Moment hierarchy for a compass–Heisenberg-type model on a partly bond-decorated star lattice, K = (1, 1), J = −0.1

Spins 1/2 with Pauli matrices σ = (X, Y, Z) sit on the infinite star lattice with an extra site on each bond of one kind. Its 2D cell has nine sites (A1 to A6, B1 to B3), and B2(1,0) is B2 shifted by (1,0) cells. Each cell's twelve bonds form two symmetry classes:
class 1, K₁ = 1: x-bonds A1–A2, A1–A3, A2–A3; y-bonds A4–A5, A4–A6, A5–A6 (original bonds, making triangles)
class 2, K₂ = 1: x-bonds A4–B1, A5–B2(1,0), A6–B3; y-bonds A1–B3(0,−1), A2–B1, A3–B2 (making three-site paths)
H = Σ K σᵞᵢσᵞⱼ + J Σ σᵢ·σⱼ counts each bond once, with J = −0.1. Here γ is the bond's own axis. Bound the ground-state energy per site, e.

Bounds and proved ranges are rounded outwards (lower ends down, upper ends up). Gaps and percentages come from the printed numbers.

Let k₁, k₂ be the means of ⟨σᵞσᵞ⟩ over each class and c₁, c₂ those of ⟨σ·σ⟩ over each class. Then e = (2/3)k₁ + (2/3)k₂ − (1/15)c₁ − (1/15)c₂. A symmetry that permutes the bonds' axes permutes X, Y and Z with them, by a rotation that includes time reversal if the permutation is odd. One bond is diagonal in Bell states, with levels −0.7, −1.1, 0.9, 0.9. Term by term, e ≥ −(4/3) × 1.1 > −1.4667.

Any state bounds e from above. These repeat a unit along the given cell vectors, perhaps with commuting or disjoint gates on top, so that interval arithmetic can evaluate them on the infinite lattice.
optimized unit | repeated by | e ≤
27 unentangled spins | (1,1) (1,−2) | −0.5142
27 spins with 36 commuting gates exp(−iθSᶻSᶻ), one a bond, in local axes | (1,1) (1,−2) | −0.6589
one 15-site and one 12-site cluster | (1,1) (1,−2) | −0.6691
one 15-site and one 12-site cluster joined by four 4-site and one 2-site gate | (1,1) (1,−2) | −0.6814

The matrix ⟨P†Q⟩ over any list of operators is positive semidefinite in every state. A ground state averaged over symmetries keeps its energy, so entries can be equated under translations and 12 point operations, and many vanish or coincide by spin symmetries and time reversal. Optimizing over the remaining entries, or moments, is a semidefinite program, whose dual certificate is verified in interval arithmetic. Lists are centred on A1 and B1, with 1 included, and reach is the sum of an operator's sites' distances from the centre, in bonds. For example, with A1, A2, B3(0,−1), A3 as sites 0 to 3, the matrix's real part includes
P \ Q | X₀ | X₁ | X₂ | iZ₀Y₂ | iZ₀Y₃
X₀ | 1 | k₁ | ⟨X₀X₂⟩ | k₂ | ⟨Y₀Y₃⟩
X₁ | k₁ | 1 | ⟨X₁X₂⟩ | 0 | 0
X₂ | ⟨X₀X₂⟩ | ⟨X₁X₂⟩ | 1 | −⟨Z₀Z₂⟩ | 0
iZ₀Y₂ | k₂ | 0 | −⟨Z₀Z₂⟩ | 1 | ⟨Y₂Y₃⟩
iZ₀Y₃ | ⟨Y₀Y₃⟩ | 0 | 0 | ⟨Y₂Y₃⟩ | 1

rung | operators added (how many at each centre) | moments | e ≥ | relative gap to −0.6814 | uncertified k₁, k₂, c₁, c₂ | seconds
1 | X, Y, Z to reach 1 (12+9); H's own bond strings to reach 1 (9+6) | 11 | −0.8035 | 18% | −0.39, −0.70, 0.56, 0.54 | <0.1
2 | X, Y, Z to reach 5 (69+69); H's own bond strings to reach 8 (60+48) | 381 | −0.7690 | 13% | −0.33, −0.70, 0.62, 0.55 | 0.1
3 | other Pauli strings on bonds to reach 5 (66+72) | 539 | −0.7513 | 10% | −0.33, −0.70, 0.66, 0.36 | 0.3
4 | products of spins two steps apart to reach 3 (63+45) | 968 | −0.7417 | 8.8% | −0.32, −0.69, 0.60, 0.39 | 0.6
5 | three-spin products to reach 2 (81+27) | 1367 | −0.7192 | 5.5% | −0.30, −0.67, 0.58, 0.49 | 1
6 | H's own bond strings to reach 10 (78+84); other Pauli strings on bonds to reach 8 (120+96); three-spin products to reach 6 (324+297) | 4441 | −0.7099 | 4.2% | −0.29, −0.67, 0.57, 0.46 | 23
Three-spin products live on connected triples.

Starting from rung 5's −0.7192, each group of operators is either dropped or extended by one shell, and the extensions' gains were used to choose rung 6:
operators | e ≥ if dropped | next reach (how many) | moments | e ≥ if extended
X, Y, Z | −0.7225 | 6 (93+93) | 1664 | −0.7192
H's own bond strings | −0.7196 | 9 (78+72) | 1607 | −0.7188
other Pauli strings on bonds | −0.7225 | 6 (72+72) | 1403 | −0.7190
products of spins two steps apart | −0.7214 | 4 (99+81) | 1708 | −0.7187
three-spin products | −0.7417 | 3 (162+135) | 1535 | −0.7134
Dropping three-spin products costs most, 0.0225 or 60% of that rung's gap. Of the extensions that were run, that of three-spin products gains most, 0.0058 or 15% of that rung's gap.

Rung 6 raises the −1.4667 found by hand to −0.7099, with a separate certificate that isn't printed. So −0.7099 ≤ e ≤ −0.6814, which is 0.1672 to 0.1957 below the unentangled state's −0.5142. Diagonalizing 9 sites with periods (1,0) (0,1) gives an uncertified −0.6779, which the upper bound rules out for the infinite lattice. Minimizing and maximizing a mean under rung 5 and e ≤ −0.6814 bounds it too.
symmetry-averaged mean | rung 6, uncertified | best trial state | proved range
k₁ | −0.295 | −0.283 | −0.333 to −0.213
k₂ | −0.667 | −0.648 | −0.707 to −0.567
c₁ | 0.574 | 0.629 | not run
c₂ | 0.459 | 0.287 | −0.305 to 0.699

At other values of J, rung 5 and a state with commuting gates, its repeating unit and angles chosen afresh for each row, give these bounds, beside the rung's uncertified means:
J | e ≥ | e ≤ | relative gap | k₁ | k₂ | c₁ | c₂
−0.7 | −1.2356 | −1.1774 | 4.9% | −0.27 | −0.48 | 0.83 | 0.74
−0.5 | −1.0386 | −0.9573 | 8.5% | −0.29 | −0.58 | 0.75 | 0.61
−0.3 | −0.8701 | −0.7767 | 12% | −0.30 | −0.65 | 0.68 | 0.50
0.1 | −0.8315 | −0.7503 | 11% | −0.30 | −0.68 | −0.81 | −1.87
0.3 | −1.1927 | −1.0578 | 13% | −0.30 | −0.67 | −0.84 | −1.88
0.7 | −1.9241 | −1.6867 | 14% | −0.30 | −0.66 | −0.86 | −1.89